Zero-point energy of ²³Na⁷⁵As from local energies

The ³Σ⁻ state of ²³Na⁷⁵As, not rotating and with electron spin ignored, is modelled in cm⁻¹ on the whole line by

H = −1.159 d²/dx² + V, V = 11360y² + 200y³ + 800y⁴, y = 1 − e⁻ˣ < 1.

Here x = 1.1(r − 2.746) for a bond length r in Å, and the reduced mass 17.592 u gives the kinetic coefficient K = 1.159. V was fitted to CCSD(T)/def2-TZVPP energies from 2.42 to 3.24 Å (rms error 0.8 cm⁻¹ about its unrounded minimum) and made to keep a single well outside that range; the rounded numbers define H.

Enclose the lowest eigenvalue E₀, and test the spectroscopic formulas for ²³Na⁷⁵As against it. All claims are about this model, not about experiment.

Bounds, including any figure marked "at least", are rounded outwards (lower ones down, upper ones up). Slacks and percentages come from the printed numbers.

Expanding, V = 11360(x² − 0.9824x³ + 0.6273x⁴ + …). Perturbation theory then gives levels Y₀₀ + ωₑ(v + ½) − ωₑxₑ(v + ½)², with ωₑ = 2√(1.159·11360) = 229.488475, ωₑxₑ = 1.006637 and Dunham's constant Y₀₀ = 0.027978.

A Morse curve D(y − η)² has levels (2v + 1)√(KD)(1 − η) − K(v + ½)². With D = 11356.5 and η = −5×10⁻⁵, V minus that curve is about −2.839×10⁻⁵ − 1.136y + 3.5y² + 200y³ + 800y⁴, which is at least −0.026 (lowest at y = 0.035). So

E₀ ≥ √(1.159·11356.5)·1.00005 − 1.159/4 − 0.026 ≥ 114.41.

For A = d/dx + W(y), H = K A†A + U with U = V − KW² + K(1 − y)dW/dy, so E₀ ≥ min U. A linear W repeats the Morse comparison. A term wy² in W would cancel the 200y³ at w ≈ 0.871, and keeps U bounded below for |w| < √(800/1.159) = 26.3. Take

W = −0.4912 + 99.03y + 0.87y²,
U ≈ 114.4961 − 0.003394y − 7.271y² + 0.2902y³ + 799.1y⁴.

U has minima 114.4797 at y = −0.067 and 114.4795 at y = 0.067, so E₀ ≥ 114.479. That removes 63% of the Morse bound's slack. It is still 0.041 under the best upper bound below, 114.5202957. In an uncertified grid solution the discarded K⟨A†A⟩ accounts for 4.3×10⁻⁵ cm⁻¹, and the rest is the mean of U above the bound.

From above, take φ = exp(−98.61x − 99.1e⁻ˣ). Integrating by parts, 198.2⟨yⁿ⁺¹⟩ = (0.98 − n)⟨yⁿ⟩ + n⟨yⁿ⁻¹⟩, so ⟨y⟩ = 0.004945, ⟨y²⟩ = 0.00504490974, ⟨y³⟩ = 2.3931×10⁻⁵ and ⟨y⁴⟩ = 7.61170×10⁻⁵. The kinetic energy is 1.159·98.61/2, and

E₀ ≤ ⟨H⟩ ≈ 57.1444950 + 57.3101746 + 0.0047863 + 0.0608936, at most 114.520350.

The local energy Hφ/φ ≈ 114.579 − 2.297y − 22.32y² + 200y³ + 800y⁴ has variance σ² = 0.033314. Also V ≥ 11370(y + 0.0002)² − 0.3, which puts E₁ above 341.5. Temple's inequality, E₀ ≥ ⟨H⟩ − σ²/(E₁ − ⟨H⟩), then lowers ⟨H⟩ by 0.033314/(341.5 − 114.520350) ≈ 0.0001468, to E₀ ≥ 114.520202.

Now multiply φ by a polynomial F(y). Any positive ψ gives Barta's bound E₀ ≥ min Hψ/ψ, which is the factorization with W = −ψ′/ψ; a linear program chooses F for it. Temple's bound uses the F of lowest energy (Ritz's). Each slack is the distance below 114.5202957, relative to the anharmonic shift |E₀ − ωₑ/2| = 0.224.

degree ≤ | Barta | slack | Temple | slack | Ritz (upper) | time
0 | 113.73 | 353% | 114.520202 | 0.042% | 114.520350 | 100 ms
2 | 114.430 | 40% | 114.520203 | 0.041% | 114.520343 | 400 ms
4 | 114.470 | 22% | 114.5202944 | 0.00058% | 114.5202960 | 400 ms
6 | 114.5184 | 0.85% | 114.5202956 | 4.5×10⁻⁵% | 114.5202957 | 700 ms
8 | 114.520241 | 0.024% | 114.5202956 | 4.5×10⁻⁵% | 114.5202957 | 2.2 s

Barta's certificate for degree ≤ 6 is F = 1 + 0.001585y + 0.02594y² − 0.2623y³ − 1.073y⁴ − 0.71y⁵ + 1.02y⁶. Its local energy dips to 114.51845 at y = −0.141, 114.51845 at y = −0.013 and 114.51847 at y = 0.105, while φ has an rms width of 0.071 in y. Sturm's theorem shows that neither F nor (H − 114.5184)(Fφ)/φ has a root with y ≤ 1.

Barta's bound passes Temple's for φ alone at degree 8. For ²³Na⁷⁵As the best enclosure is 114.5202956 ≤ E₀ ≤ 114.5202957 cm⁻¹. Hence ωₑ/2 = 114.744 is too high by at least 0.22, ωₑ/2 − ωₑxₑ/4 = 114.4926 is too low by at least 0.027 and ωₑ/2 − ωₑxₑ/4 + Y₀₀ = 114.520556 is too high by at least 0.00026.

Gaps and ratios use the printed bounds unless stated. Intermediate decimals and uncertified values are each rounded from full precision. The final lower bound is the table's at degree 6, and the worked certificates are lower rungs.